A particle in a polyiamond of 15 triangles

▲A ·· ▲B ·· ·· ·· ··
▼C ▲D ▼E ▲F ▼G ▲H ··
▲I ▼J ▲K ▼L ▲M ▼N ▲O

These equilateral triangles of side 1 are joined along their common edges. Bound the lowest eigenvalue λ₁ of the continuum −∇² with hard walls. Then enclose the next levels.

Bounds are rounded outwards (lower ones down, upper ones up), and the tabulated levels μ are rounded down. Gaps and ratios come from the printed bounds.

The area is 15√3/4, so Faber–Krahn gives λ₁ ≥ 2.797. Along the three lattice directions, chord lengths ℓ are at most (4, 3, 3) in J; (3, 3, 3) in D and E; (4, 3, 2) in K, L and M. Each chord costs at least π²/ℓ², |∇ψ|² is 2/3 of the three squared derivatives' sum, and no triangle, listed or not, has a smaller Σ1/ℓ² than the first, so λ₁ ≥ (2π²/3)(1/16 + 1/9 + 1/9) ≥ 1.873.

Crouzeix–Raviart functions are linear on each triangle and match only at edge midpoints. Their lowest level μ obeys μu = 16u − 4s, where s sums u over the other edges of an edge's two triangles. By Collatz–Wielandt, the largest s/u for any positive u on the 16 inner edges bounds μ from below:

edge | u | s | s/u ≤
AC | 17 | 52 | 3.059
BE | 51 | 80 + 83 = 163 | 3.197
CD | 52 | 17 + 80 + 69 = 166 | 3.193
DE | 80 | 51 + 52 + 69 + 83 = 255 | 3.188
DJ | 69 | 52 + 80 + 38 + 51 = 221 | 3.203
EF | 83 | 51 + 80 + 58 + 77 = 266 | 3.205
FG | 58 | 83 + 77 + 25 = 185 | 3.190
FL | 77 | 83 + 58 + 56 + 50 = 247 | 3.208
GH | 25 | 58 + 21 = 79 | 3.160
HN | 21 | 25 + 27 + 15 = 67 | 3.191
IJ | 38 | 69 + 51 = 120 | 3.158
JK | 51 | 69 + 38 + 56 = 163 | 3.197
KL | 56 | 77 + 51 + 50 = 178 | 3.179
LM | 50 | 77 + 56 + 27 = 160 | 3.200
MN | 27 | 21 + 50 + 15 = 86 | 3.186
NO | 15 | 21 + 27 = 48 | 3.200

So μ ≥ 16 − 4×247/77 = 244/77, from FL. Liu's bound 1/λ₁ ≤ 1/μ + (0.1893h)² allows for what such functions miss on triangles of side h. With h = 1 it gives λ₁ ≥ 2.845. From above, take a continuous piecewise linear ψ with these values on the lattice with h = 1/2, where dots lie on the wall:

     ·       ·
   ·   ·   ·   ·
 ·   1   ·   6   ·   ·   ·
   ·   6  13  16  13   8   ·
     ·  12  19  20  16   8   ·
   ·   5  11  14  13   9   4   ·
 ·   ·   ·   ·   ·   ·   ·   ·   ·

With Σψ² = 2564 and Σψψ′ = 5800 over neighbouring pairs, λ₁ ≤ 32(7692 − 5800)/(7692 + 5800) ≤ 4.488. On finer meshes, the same two methods give:

h | edges | μ | lower | upper | gap/upper | time
1/2 | 77 | 3.767 | 3.644 | 4.484 | 19% | 7 ms
1/4 | 334 | 3.9416 | 3.907 | 4.168 | 6.3% | 10 ms
1/8 | 1388 | 4.000 | 3.991 | 4.077 | 2.1% | 30 ms
1/16 | 5656 | 4.0208 | 4.018 | 4.048 | 0.74% | 0.3 s (also bounding λ₂ to λ₉)

The finest mesh also proves λ₂ ≥ ρ = 7.22. For a normalized trial state u of energy Λ < ρ and a field σ with div σ = −Λu, let η² = ∫|σ − ∇u|². Lehmann–Goerisch gives 1/λ₁ ≤ 1/Λ + ρη²/(Λ²(ρ − Λ)).

degree | triangles | η² | lower | upper Λ | gap/upper | time
2 | 60 | 0.045 | 3.966 | 4.067 | 2.5% | 10 ms
4 | 60 | 0.010 | 4.016 | 4.0394 | 0.58% | 10 ms
2 | 120, graded | 0.0089 | 4.021 | 4.042 | 0.52% | 10 ms
4 | 180, graded | 5.0×10⁻⁵ | 4.03295 | 4.03307 | 0.0030% | 20 ms

With λ₆ ≥ 17.2 and five trial states of degree 4, the matrix form of the same bound gives:

level | Liu, h = 1/16 | lower | upper | upper over λ₁'s
2 | 7.229 | 7.25804 | 7.25833 | 1.80
3 | 12.14 | 12.1910 | 12.1915 | 3.02
4 | 12.26 | 12.3437 | 12.3457 | 3.06
5 | 16.38 | 16.4540 | 16.4602 | 4.08